Closed-form bounds for a C₂₀H₁₄ hydrocarbon with four hexagons in the Hubbard model

The molecule is C₂₀H₁₄, with the SMILES C=Cc1cc2cccc3cc(C=C)c4cccc1c4c23. Its 20 carbons, numbered in that order, have one π orbital each, and the 23 bonds are 1–2–…–13, 14–15–…–20, 3–18, 5–20, 9–20, 11–14 and 14–19. The Hamiltonian is H = −t Σ hᵢⱼ + U Σ nᵢ↑nᵢ↓, where hᵢⱼ = Σσ (c†ᵢσ cⱼσ + h.c.) hops along a bond. Here t = 1 and U = 12, so energies are in units of t.

We bracket E₀, the lowest energy of this finite lattice model with 20 π electrons, from the bond graph and its spectrum. Working figures are rounded, while bounds come from interval arithmetic.

Bounds are rounded outwards (lower ones down, upper ones up), and working figures to the nearest. Gaps and percentages come from the printed bounds.

The graph is bipartite, with the 10 atoms 1, 3, 5, 7, 9, 11, 13, 15, 17 and 19 on one sublattice and 10 on the other, so by Lieb's theorem the ground state has spin 0. Its adjacency matrix A has no zero eigenvalues, and the eigenvalues are ±x, where y = x² solves y¹⁰ − 23y⁹ + 219y⁸ − … + 36 = 0. So x = 2.57663, 2.02852, 2.01761, 1.54041, 1.32132, 1.30672, 1, 0.89315, 0.64198 and 0.37309. Dropping the repulsion gives E₀ ≥ −2Σx ≥ −27.399.

Langer and Mattis's bound splits H − 60 by spin, into two copies of Tσ + 3Σsᵢ(nᵢσ − ½), where Tσ is one spin's hopping and sᵢ = 2nᵢ,−σ − 1 = ±1 is conserved. With s the diagonal matrix of those signs, each is at least −½tr√(A² + 9 − 3(As + sA)). Changing sign on one sublattice reverses only the last term, so by concavity it can be dropped:
E₀ ≥ 60 − tr√(A² + 9) ≈ 60 − 2(3.95462 + 3.62145 + 3.61535 + 3.37237 + 3.27809 + 3.27223 + 3.16228 + 3.13013 + 3.06792 + 3.02311) = −6.99510, and the certified bound is E₀ ≥ −6.996.

Counting closed walks avoids the eigenvalues. From tr A² = 46, Jensen's inequality gives E₀ ≥ 60 − 20√(23/10 + 9) ≥ −7.231. The graph has 23 bonds, 34 two-bond paths, 52 three-bond paths, eight three-armed stars and four 6-cycles, so tr A⁴ = 2×23 + 4×34 = 182 and tr A⁶ = 2×23 + 12×34 + 6×52 + 12×8 + 12×4 = 910. The Gauss rule with these moments of y = x² has nodes at the roots of 127y² − 819y + 728, 1.06466 and 5.38416, with weights 14.28016 and 5.71984. It can only overestimate √(y + 9), whose fourth derivative is negative, so E₀ ≥ −6.997, which recovers 99.6% of the 0.235 that Jensen lost.

For upper bounds, let the two spins fill the negative levels of −A with opposite staggered potentials ±Δ. At Δ = 5.8, with ω = √(x² + Δ²), each eigenvalue ±x contributes −x²/ω to the hopping energy and Δ/ω to the total staggered moment.

x | eigenvalues | ω | x²/ω | Δ/ω
2.57663 | 2 | 6.347 | 1.046 | 0.914
2.02852 | 2 | 6.145 | 0.670 | 0.944
2.01761 | 2 | 6.141 | 0.663 | 0.944
1.54041 | 2 | 6.001 | 0.395 | 0.967
1.32132 | 2 | 5.949 | 0.293 | 0.975
1.30672 | 2 | 5.945 | 0.287 | 0.976
1.00000 | 2 | 5.886 | 0.170 | 0.985
0.89315 | 2 | 5.868 | 0.136 | 0.988
0.64198 | 2 | 5.835 | 0.071 | 0.994
0.37309 | 2 | 5.812 | 0.024 | 0.998

The hopping energy is −7.510, and the moment per atom is m = 0.9685. Each atom's double occupancy is (1 − mᵢ²)/4, and uneven moments only lower the total, so this spin-density wave's repulsion is at most 60(1 − m²) ≈ 3.720, and E₀ ≤ −3.790. A self-consistent unrestricted determinant reaches −3.794, with |n↑ − n↓| = 0.99 (1, 13), 0.97 (2, 4, 6, 7, 8, 10, 12, 15, 16, 17) and 0.96 (3, 5, 9, 11, 14, 18, 19, 20) on the atoms in brackets.

A product of singlets puts the six-electron ground state on the hexagons {5, 6, 7, 8, 9, 20} and {14, 15, 16, 17, 18, 19} (at most −1.3998 each) and the two-electron one on 1–2, 3–4, 10–11 and 12–13 (6 − √40 = −0.3246 each). The other seven bonds average to zero, so E₀ ≤ −4.097.

With the product of singlets, −6.996 ≤ E₀ ≤ −4.097, a gap of 71% of that state's binding energy from separate atoms. Redoing the closed-form constructions at other U, with Δ retuned (to 0, the free determinant, for U ≤ 2), gives:

U | E₀ ≥ | ≤ spin-density wave | ≤ product of singlets | gap to the best of these
0.5 | −25.053 | −24.898 | −21.612 | 0.62%
1 | −22.996 | −22.398 | −19.448 | 2.7%
2 | −19.607 | −17.398 | −15.763 | 13%
4 | −14.855 | −10.515 | −10.651 | 39%
8 | −9.647 | −5.608 | −5.984 | 61%
16 | −5.441 | −2.856 | −3.105 | 75%